Building a superpotential for a sum of two powers, one function at a time

In the continuum in three dimensions, H = −∇² + V(r) (ħ = 1, mass ½), with V(r) = r + 0.2√r. Bound the lowest level E with ℓ = 0 and with ℓ = 1 by factorizing H. Errors are relative to the kinetic energy.

Bounds are rounded outwards (lower ones down, upper ones up). Errors come from the printed numbers, unless stated otherwise.

For ℓ = 0 and any φ(r), let A = d/dr − 1/r + φ. On reduced radial functions H = A†A + L, where L = V + φ′ + 2φ/r − φ², so E ≥ inf L (Barta), as A†A ≥ 0. If the solution of Au = 0 has a finite norm and energy, it gives the upper bound ⟨L⟩. Maximizing inf L is a convex problem. Of 33 candidate terms, each step adds the one that does best and can be rounded and proved in interval arithmetic, with near ties going to the shorter formula. A few of the others, picked by rank, are compared with it, using unrounded and uncertified optima. The tables give each step's bounds, L at a few radii, and the time to round and prove the lower bound. Errors are measured from the middle of the node count's interval.

1. Alone, r e^(−0.2r) leaves an error of 12%. Using √r instead would make it 1.5 times as large, and using r/√(4 + r²) instead would make it 1.8 times as large. With φ = 0.83r e^(−0.2r), L = 0.2√r + r + 2.49e^(−0.2r) − 0.166r e^(−0.2r) − 0.6889r²e^(−0.4r) ≥ 2.481, tightest at r ≈ 0 and 2.3.
2. Adding r/√(4 + r²) removes 73% of the error. That gain would be 92% as large with r e^(−4r²), 87% with √(1 + r) and 78% with r/(0.25 + r²). With φ = 1.7r e^(−0.2r) − 1.695r/√(4 + r²), L = 0.2√r + r + 5.1e^(−0.2r) − 0.34r e^(−0.2r) − 5.085/√(4 + r²) − 2.89r²e^(−0.4r) + 5.763r²e^(−0.2r)/√(4 + r²) − 2.873025r²/(4 + r²) + 1.695r²/(4 + r²)^(3/2) ≥ 2.553, tightest at r ≈ 0.59 and 2.6.
3. Adding r e^(−0.04r²) removes 60% of the error. That gain would be 93% as large with r/√(1 + r²), 82% with √(0.5 + r) and 68% with 1/r. With φ = 1.7r e^(−0.2r) − 1.4r/√(4 + r²) − 0.129r e^(−0.04r²), φ′ = 0.34(5 − r)e^(−0.2r) − 5.6/(4 + r²)^(3/2) + 0.00516(2r² − 25)e^(−0.04r²) and L ≥ 2.569, tightest at r ≈ 0.98 and 2.1.
4. Adding r/√(0.25 + r²) removes 77% of the error. That gain would be 92% as large with r/(25 + r²). With φ = 2.7r e^(−0.2r) − 1.95r/√(4 + r²) − 0.6148r e^(−0.04r²) − 0.1172r/√(0.25 + r²), φ′ = 0.54(5 − r)e^(−0.2r) − 7.8/(4 + r²)^(3/2) + 0.024592(2r² − 25)e^(−0.04r²) − 0.2344/(1 + 4r²)^(3/2) and L ≥ 2.5773, tightest at r ≈ 0.26, 1.2 and 2.5.
5. Adding r e^(−4r²) removes 90% of the error. That gain would be 88% as large with r/(1 + r²). With φ = 2.805r e^(−0.2r) − 1.927r/√(4 + r²) − 0.6914r e^(−0.04r²) − 0.144327r/√(0.25 + r²) + 0.02094r e^(−4r²), φ′ = 0.561(5 − r)e^(−0.2r) − 7.708/(4 + r²)^(3/2) + 0.027656(2r² − 25)e^(−0.04r²) − 0.288654/(1 + 4r²)^(3/2) + 0.02094(1 − 8r²)e^(−4r²) and L ≥ 2.57947, tightest at r ≈ 0.36, 0.69, 1.4, 2.5 and 3.9.

A validated node count gives 2.579714 < E < 2.579715, with a kinetic energy near 0.820.
step | lower | error | upper | error | L(0.2) | L(0.82) | L(1.4) | L(2.2) | L(4) | time
1 | 2.481 | 12% | u ∉ L² | – | 2.624 | 2.665 | 2.572 | 2.482 | 2.995 | 10 ms
2 | 2.553 | 3.3% | u ∉ L² | – | 2.578 | 2.562 | 2.593 | 2.568 | 2.877 | 50 ms
3 | 2.569 | 1.3% | u ∉ L² | – | 2.629 | 2.572 | 2.573 | 2.570 | 2.930 | 60 ms
4 | 2.5773 | 0.29% | u ∉ L² | – | 2.5797 | 2.5823 | 2.5778 | 2.5782 | 2.6185 | 0.1 s
5 | 2.57947 | 0.030% | u ∉ L² | – | 2.58678 | 2.57963 | 2.57948 | 2.57960 | 2.57954 | 0.2 s

Refitting without one term multiplies the final unrounded error by 110 (r e^(−0.2r)), 120 (r/√(4 + r²)), 47 (r e^(−0.04r²)), 36 (r/√(0.25 + r²)) and 9.4 (r e^(−4r²)). At step 3 the dual optimum (uncertified), the lowest-energy distribution that these terms can't rule out, puts probabilities 0.503 and 0.497 at r ≈ 0.922 and 2.14. Its ⟨r⟩ ≈ 1.53 and ⟨V⟩ ≈ 1.77 compare with the true 1.52 and 1.76.

For ℓ = 1, L = V + φ′ + 4φ/r − φ².

1. Alone, r e^(−0.2r) leaves an error of 7.2%. Using √r instead would make it 1.4 times as large, and using r/√(4 + r²) instead would make it 1.6 times as large. With φ = 0.73r e^(−0.2r), L = 0.2√r + r + 3.65e^(−0.2r) − 0.146r e^(−0.2r) − 0.5329r²e^(−0.4r) ≥ 3.57, tightest at r ≈ 2.2.
2. Adding r/√(4 + r²) removes 63% of the error. That gain would be 48% as large with r e^(−0.25r²). With φ = 1.7r e^(−0.2r) − 1.83r/√(4 + r²), L = 0.2√r + r + 8.5e^(−0.2r) − 0.34r e^(−0.2r) − 9.15/√(4 + r²) − 2.89r²e^(−0.4r) + 6.222r²e^(−0.2r)/√(4 + r²) − 3.3489r²/(4 + r²) + 1.83r²/(4 + r²)^(3/2) ≥ 3.623, tightest at r ≈ 0.98 and 2.7.
3. Adding r e^(−0.04r²) removes 57% of the error. That gain would be 38% as large with √r. With φ = 2.9r e^(−0.2r) − 2.8r/√(4 + r²) − 0.5315r e^(−0.04r²), φ′ = 0.58(5 − r)e^(−0.2r) − 11.2/(4 + r²)^(3/2) + 0.02126(2r² − 25)e^(−0.04r²) and L ≥ 3.641, tightest at r ≈ 1.6 and 3.1.

A validated node count gives 3.6544 < E < 3.6545, with a kinetic energy near 1.17.
step | lower | error | upper | error | L(0.6) | L(1.4) | L(2.1) | L(3) | L(4) | time
1 | 3.57 | 7.2% | u ∉ L² | – | 3.764 | 3.644 | 3.572 | 3.665 | 4.056 | 10 ms
2 | 3.623 | 2.7% | u ∉ L² | – | 3.660 | 3.638 | 3.640 | 3.636 | 3.877 | 40 ms
3 | 3.641 | 1.1% | u ∉ L² | – | 3.928 | 3.644 | 3.647 | 3.641 | 3.683 | 70 ms

At step 3 the dual optimum (uncertified), the lowest-energy distribution that these terms can't rule out, puts probabilities 0.57 and 0.43 at r ≈ 1.59 and 2.97. Its ⟨r⟩ ≈ 2.18 and ⟨V⟩ ≈ 2.48 compare with the true 2.19 and 2.48.